Three electrons in a double well, in one dimension

Three electrons (ħ = m = 1) move in the continuum on the whole line, in the potential v(x) = −5 exp(−(x + 1)²/0.5625) − 6 exp(−(x − 1)²/0.5625). They have the softened Coulomb repulsion w(r) = 0.5/√(r² + 0.0625). E is the lowest doublet, and E′ the lowest quartet.

Bounds, including those on v, orbital energies and Onsager's cost, are rounded outwards (lower ones down, upper ones up). Gaps come from the printed numbers.

Cutting the line at ±8 with Neumann conditions can only lower E, and v ≥ −0.001 outside. With one, two or three electrons out there, their repulsion dropped and the rest bounded as below, the energy is at least −7.263 − 0.001 = −7.264, −4.094 − 2 × 0.001 = −4.096 or −3 × 0.001 = −0.003. So a lower bound for |x| < 8 holds on the whole line, up to −7.264.

Inside the cuts, orbitals 1 to 4 have energies of at least −4.094, −3.266, −1.179, −0.221. Dropping w gives E ≥ −2 × 4.094 − 3.266 = −11.454.

Onsager: w is positive definite, so the three electrons with countercharges 0.8 and 1.2 at −1 and 1 have energy ≥ 0, self-terms included. In place of their repulsion, v gains 0.8w(|x + 1|) + 1.2w(|x − 1|), at a cost of ½(3 + 0.8² + 1.2²)w(0) + 0.96w(2) ≤ 5.319. The new levels inside the cuts give E ≥ −2 × 2.346 − 1.859 − 5.319 = −11.870, worse than dropping w.

A preliminary trial state gives E ≤ −9.74. Bazley's inequality w ≥ P[P(w + c)⁻¹P]⁻¹P − c holds for any projection P and shift c > 0. If P keeps the orbital products with energy under the cutoff −9.74 + 3c, all others stay at or above −9.74, and a finite matrix gives the bound. Projected singly, the pairs in the orbitals (1,1,2), even or odd under exchange, would trade means for harmonic means:
pair | number | ⟨w⟩ | 1/⟨1/(w + 0.1)⟩ − 0.1
(1,1) even | 1 | 1.109 | 0.844
(1,2) odd | 1.5 | 0.348 − 0.063 ≈ 0.285 | 0.261
(1,2) even | 0.5 | 0.348 + 0.063 ≈ 0.411 | 0.297
First order is about −11.454 + 1.109 + 1.5 × 0.285 + 0.5 × 0.411 ≈ −9.712. The cutoff −9.44 keeps two doublets and gives −9.982. The final trial state's main configurations in the first eight orbitals have these uncertified weights.
orbitals | energy | in that matrix's lowest state | in the final trial state
(1,1,2) | −2 × 4.094 − 3.266 = −11.454 | 0.9998 | 0.9888
(1,1,3) | −2 × 4.094 − 1.179 = −9.367 | left out | 0.0039
(1,2,4) | −4.094 − 3.266 − 0.221 = −7.581 | left out | 0.0014
(2,3,3) | −3.266 − 2 × 1.179 = −5.624 | left out | 0.0010
(1,1,4) | −2 × 4.094 − 0.221 = −8.409 | left out | 0.0009
(1,2,3) | −4.094 − 3.266 − 1.179 = −8.539 | left out | 0.0007
all others | – | 0.0002 | 0.0033

Rayleigh–Ritz with walls at ±8 gives upper bounds, and gaps are relative to w's effect, 1.70.
c | cutoff | Neumann states | lower | upper | gap | time
0.1 | −9.44 | 2 | −9.99 | −9.70 | 17% | 20 ms
0.5 | −8.24 | 6 | −9.89 | −9.72 | 10% | 20 ms
1 | −6.74 | 25 | −9.84 | −9.73 | 6.5% | 30 ms
2 | −3.74 | 104 | −9.788 | −9.746 | 2.5% | 40 ms
3 | −0.74 | 367 | −9.773 | −9.750 | 1.4% | 0.10 s
Neumann cuts at ±2 give −10.173 inside and −8.503 outside, and walls there give −9.344. Neumann cuts at ±3 give −9.763 inside and −7.269 outside, and walls there give −9.751. Altogether −9.763 ≤ E ≤ −9.751, with the lower bound from the cuts at ±3 and the upper bound from the walls at ±3.

The same method encloses the other state.
state | bound without w (inside the cuts) | main orbitals and weight | lower | upper | minus E
lowest quartet | −8.539 | (1,2,3), 99% | −7.3982 | −7.3959 | [2.3528, 2.3671]

Other repulsions give:
w | E | E′ − E
0.05/√(r² + 0.0625) | [−11.27791, −11.27751] | [2.85744, 2.85796]
0.125/√(r² + 0.0625) | [−11.0205, −11.0182] | [2.77138, 2.77431]
0.25/√(r² + 0.0625) | [−10.5979, −10.5903] | [2.6290, 2.6389]
0.75/√(r² + 0.0625) | [−8.971, −8.934] | [1.991, 2.124]